Umbrella motion of 2-chloroaniline

Let x measure the pyramidal distortion at N in 2-chloroaniline (SMILES Nc1ccccc1Cl), as mass-weighted distance from planarity along a relaxed path, in units of 0.62 √u Å. In cm⁻¹, on the whole line,

H = −43.9 d²/dx² + V, V = −1183.6x² + 850.3x⁴.

V was fitted to MP2/def2-TZVP energies for |x| ≤ 1.0 (rms error 4 cm⁻¹); the rounded numbers define H. Bound the lowest even and odd levels, E₀ and E₁, and their difference δ. All claims are about this model, not about experiment.

Bounds, including derived ones and any figure marked "at most", are rounded outwards (lower ones down, upper ones up). Widths, ratios and the percentage come from the printed numbers.

V has minima of −411.9 at x = ±0.834, with harmonic quantum 644.7. A tangent to V as a function of x² is an oscillator that lies under it:

V ≈ −427.4 + 22.1254x² + 850.3(x² − 0.709)².

Dropping the last term gives E₀ ≥ −397, from −427.4 + √(43.9·22.1254). That falls short of the best upper bound below by 94% of the zero-point energy, 250.6. The tangent at x² = 0.79 gives E₁ ≥ −280, from −530.7 + 3√(43.9·159.874).

Bazley and Fox keep part of what was dropped: R² ≥ RPR for any projector P. For that take

V = −4115.452 + 2557.72x² + 850.3(x² − 2.2)².

Its oscillator has states |n⟩ at −4115.452 + 335.088(2n + 1), and R = x² − 2.2 has ⟨n|R|n⟩ = 0.06551(2n + 1) − 2.2 and ⟨n + 2|R|n⟩ = 0.06551√((n + 1)(n + 2)). The rest of V is 850.3R². With P on the first N states of a given parity, only finitely many levels move. For N = 1, R|0⟩ = −2.134|0⟩ + 0.09264|2⟩, so the even block is

[93.7, −168.1; −168.1, −2432.7],

with lowest eigenvalue at least −2444; the first unmoved even level is −1100. The smaller of the two bounds E₀, and is still below the tangent bound. Upper ends in the table are Ritz values in the same N + 1 states.

N | E₀ | E₁ | δ | width/final δ | time
1 | [−2444, −53] | [−1784, 27] | [−1731, 2471] | 62 | 6 ms
2 | [−1136, −133] | [−520, −75] | [−387, 1061] | 21 | 6 ms
4 | [−163.3, −161.2] | [−95.2, −92.9] | [66.0, 70.4] | 0.064 | 8 ms
6 | [−161.3302, −161.3262] | [−93.095, −93.082] | [68.231, 68.249] | 0.00026 | 10 ms
8 | [−161.326614, −161.326571] | [−93.08379, −93.08364] | [68.24278, 68.24298] | 2.9×10⁻⁶ | 10 ms
10 | [−161.32657679, −161.32657600] | [−93.0836668, −93.0836640] | [68.242909, 68.242913] | 5.9×10⁻⁸ | 10 ms

The two brackets separate at N = 4. At N = 4 the lower bound on E₀ is off by at most 2.0 and the upper one by at most 0.13. The last row also gives E₂ in [271.09934, 271.09936] and E₃ in [604.08730, 604.08734]. Since E₀ < V(0) = 0, the ground state of 2-chloroaniline dips at planarity; the higher eigenvalues of the last row's matrices show that exactly 2 levels lie below the barrier. E₃ − E₂ is 4.9 times δ. The semiclassical estimate 644.7·exp(−0.631)/√(eπ) = 117, with the barrier integral at the harmonic level, is 1.71 times δ.

With the same V and other masses, and R chosen afresh for each:

change | kinetic coefficient | N | E₀ | δ | lower end/68.242909
D for H on N | 25.7 | 10 | [−200.208, −200.207] | [24.107, 24.108] | 0.353
T for H on N | 19 | 10 | [−222.196, −222.195] | [11.539, 11.540] | 0.169

Gaps and ratios use the printed bounds unless stated. Intermediate decimals and uncertified values are each rounded from full precision. The final bounds are the row N = 10, and the worked block is the row N = 1.